When does the finite-range well 1/r + 6r² first bind in the s wave? Pointwise and averaged bounds

Take H = −∇² − g v(r) (ħ = 1, mass ½) in the continuum in three dimensions, with v(r) = 1/r + 6r² for r < 1 and v = 0 beyond. Bound states with ℓ = 0 appear at g = g₁, g₂, …. Write the radial function at zero energy as f, and bound g₁ by iterating from f₀ = 1. Compare the start 1 − r²/3, and the case of ℓ = 1.

Bounds are rounded outwards (lower ones down, upper ones up), and Temple's parameter ρ is rounded down. Errors and gaps come from the printed numbers.

Let h = Gf be the bounded solution of −h″ − 2h′/r = v f on r ≤ 1 with h′(1) = −h(1), which joins on to the radial function 1/r outside. G has a positive kernel and eigenvalues 1/gⱼ, so g₁ lies between the extremes of f/Gf for any positive f (Collatz–Wielandt). Put fₙ₊₁ = Gfₙ.

v f₀ = 1/r + 6r²
f₁ = 5/2 − r/2 − 3r⁴/10
f₀/f₁ has its minimum 1/(5/2) = 2/5 = 0.4 at r = 0, and has its maximum 1/(17/10) = 10/17 ≈ 0.58824 at r = 1. Indeed f₀ − (2/5)f₁ = r(5 + 3r³)/25 ≥ 0.
v f₁ = 5/(2r) − 1/2 + 15r² − 33r³/10 − 9r⁶/5
f₂ = 1023/200 − 5r/4 + r²/12 − 3r⁴/4 + 11r⁵/100 + r⁸/40
f₁/f₂ has its minimum (5/2)/(1023/200) = 500/1023 ≈ 0.48876 at r = 0, and has its maximum (17/10)/(10/3) = 51/100 = 0.51 at r = 1. Indeed f₁ − (500/1023)f₂ = r(3405 − 1250r + 2043r³ − 1650r⁴ − 375r⁷)/30690 ≥ 0.
v f₂ = 1023/(200r) − 5/4 + r/12 + 3069r²/100 − 33r³/4 + 61r⁴/100 − 9r⁶/2 + 137r⁷/200 + 3r¹⁰/20
f₃ = 7321/720 − 1023r/400 + 5r²/24 − r³/144 − 3069r⁴/2000 + 11r⁵/40 − 61r⁶/4200 + r⁸/16 − 137r⁹/18000 − r¹²/1040
f₂/f₃ has its minimum (1023/200)/(7321/720) = 18414/36605 ≈ 0.50305 at r = 0, and has its maximum (10/3)/(3599149/546000) = 1820000/3599149 ≈ 0.50568 at r = 1.

G is symmetric, so aᵢ₊ⱼ = ∫₀¹ r² v fᵢ fⱼ dr depends only on i + j, and each aₖ/aₖ₊₁ is a Rayleigh quotient above g₁.
a₀ = 1/2 + 6/5 = 17/10 = 1.7
a₁ = 5/4 − 1/6 + 3 − 11/20 − 1/5 = 10/3 ≈ 3.333333, a₀/a₁ = 51/100 = 0.51
a₂ = 1023/400 − 5/12 + 1/48 + 3069/500 − 11/8 + 61/700 − 1/2 + 137/2000 + 3/260 = 3599149/546000 ≈ 6.591848, a₁/a₂ = 1820000/3599149 ≈ 0.5056751
a₃ ≈ 13.046284, a₂/a₃ ≈ 0.5052663
a₄ ≈ 25.822828, a₃/a₄ ≈ 0.5052229

Temple's inequality needs a number ρ ≤ g₂. Here Tr G = ∫₀¹ r v dr = 5/2 = 2.5, so g₁ ≤ a₁/a₂ ≤ 0.5057 gives g₂ ≥ 1/(5/2 − 1/0.5057) ≥ 1.91. With ρ = 1.91, g₁ ≥ (ρaₖ₊₁ − aₖ)/(ρaₖ₊₂ − aₖ₊₁) if the numerator is positive, and k = 0 gives about 4.66667/9.25710. The row for fₙ gives the extremes of fₙ₋₁/fₙ, and then Temple's lower and Rayleigh's upper bound from the unrounded moments up to a₂ₙ, each pair with its relative gap.

iterate | least ratio | greatest | gap/g₁ | Temple | Rayleigh | gap/g₁
f₁ | 0.400 | 0.589 | 37% | 0.5041 | 0.50568 | 0.31%
f₂ | 0.488 | 0.5100 | 4.4% | 0.505207 | 0.5052230 | 0.0032%
f₃ | 0.5030 | 0.50568 | 0.53% | 0.50521741 | 0.505217608 | 0.000039%

A validated node count gives 0.5052175399 < g₁ < 0.5052175400, and g₂ ≈ 4.487. Measured from the middle of that interval, the last step divided the least ratio's error by 7.8 and Rayleigh's by 80. Knowing g₂ ≥ 4.48 would raise Temple's bound at f₂ to 0.50521740, and cut its error from 0.0021% to 0.000028%.

Starting instead from f₀ = 1 − r²/3:
v f₀ = 1/r − r/3 + 6r² − 2r⁴
f₁ = 37/18 − r/2 + r³/36 − 3r⁴/10 + r⁶/21
f₀/f₁ has its minimum 1/(37/18) = 18/37 ≈ 0.48649 at r = 0, and has an interior maximum just below 0.5121 at r ≈ 0.45.
v f₁ = 37/(18r) − 1/2 + 445r²/36 − 33r³/10 + 3r⁵/14 − 9r⁶/5 + 2r⁸/7
f₂ = 239317/58800 − 37r/36 + r²/12 − 89r⁴/144 + 11r⁵/100 − 3r⁷/784 + r⁸/40 − r¹⁰/385
f₁/f₂ has its minimum (559/420)/(9743/3696) = 24596/48715 ≈ 0.50490 at r = 1, and has an interior maximum just below 0.50578 at r ≈ 0.35. Indeed f₁ − (24596/48715)f₂ = (1 − r)²(1334051 + 43316052r − 5092247r² + 6175329r³ + 43338180r⁴ − 38814165r⁵ − 18665010r⁶ + 5634720r⁷ + 2817360r⁸)/2148331500 ≥ 0.
a₀ = 1/2 − 1/6 + 6/5 + 1/54 − 4/7 + 2/27 = 1993/1890 ≈ 1.054497
a₁ = 107443/51480 ≈ 2.087082, a₀/a₁ = 1139996/2256303 ≈ 0.5052495
a₂ ≈ 4.1310387, a₁/a₂ ≈ 0.5052198
So a₁/a₂ gives g₁ ≤ 0.5052198, an error of 0.00045% instead of 0.092%, and f₁/f₂ lies between 0.50489 and 0.50578, a gap of 0.18% instead of 4.4%.

For ℓ = 1, the radial function is r f, −h″ − 4h′/r = v f with h′(1) = −3h(1), and aᵢ₊ⱼ = ∫₀¹ r⁴ v fᵢ fⱼ dr. From f₀ = 1:
v f₀ = 1/r + 6r²
f₁ = 5/6 − r/4 − 3r⁴/14
f₀/f₁ has its minimum 1/(5/6) = 6/5 = 1.2 at r = 0, and has its maximum 1/(31/84) = 84/31 ≈ 2.7097 at r = 1. Indeed f₀ − (6/5)f₁ = 3r(7 + 6r³)/70 ≥ 0.
v f₁ = 5/(6r) − 1/4 + 5r² − 12r³/7 − 9r⁶/7
f₂ = 611/1260 − 5r/24 + r²/40 − 5r⁴/28 + 3r⁵/70 + 9r⁸/616
f₁/f₂ has its minimum (5/6)/(611/1260) = 1050/611 ≈ 1.7185 at r = 0, and has its maximum (31/84)/(5003/27720) = 10230/5003 ≈ 2.0448 at r = 1. Indeed f₁ − (1050/611)f₂ = 3r(6776 − 2695r + 5808r³ − 4620r⁴ − 1575r⁷)/188188 ≥ 0.
a₀ = 1/4 + 6/7 = 31/28 ≈ 1.107143
a₁ = 5/24 − 1/20 + 5/7 − 3/14 − 9/77 = 5003/9240 ≈ 0.5414502, a₀/a₁ = 10230/5003 ≈ 2.044773
a₂ = 611/5040 − 1/24 + 1/240 + 611/1470 − 5/28 + 3/140 − 15/154 + 279/12320 + 9/1540 = 212141/776160 ≈ 0.2733212, a₁/a₂ = 420252/212141 ≈ 1.981003
a₃ ≈ 0.1387393, a₂/a₃ ≈ 1.970035
a₄ ≈ 0.07050255, a₃/a₄ ≈ 1.967862
Tr G = 5/6 ≈ 0.83333 and g₁ ≤ a₁/a₂ ≤ 1.982 allow ρ = 3.04. Temple's quotient at f₂ is about 0.148446/0.0755885, so the moments give 1.9638 ≤ g₁ ≤ 1.96787, while f₁/f₂ lies between 1.71 and 2.045. These gaps are 0.21% and 17% of the node count's g₁ ≈ 1.967.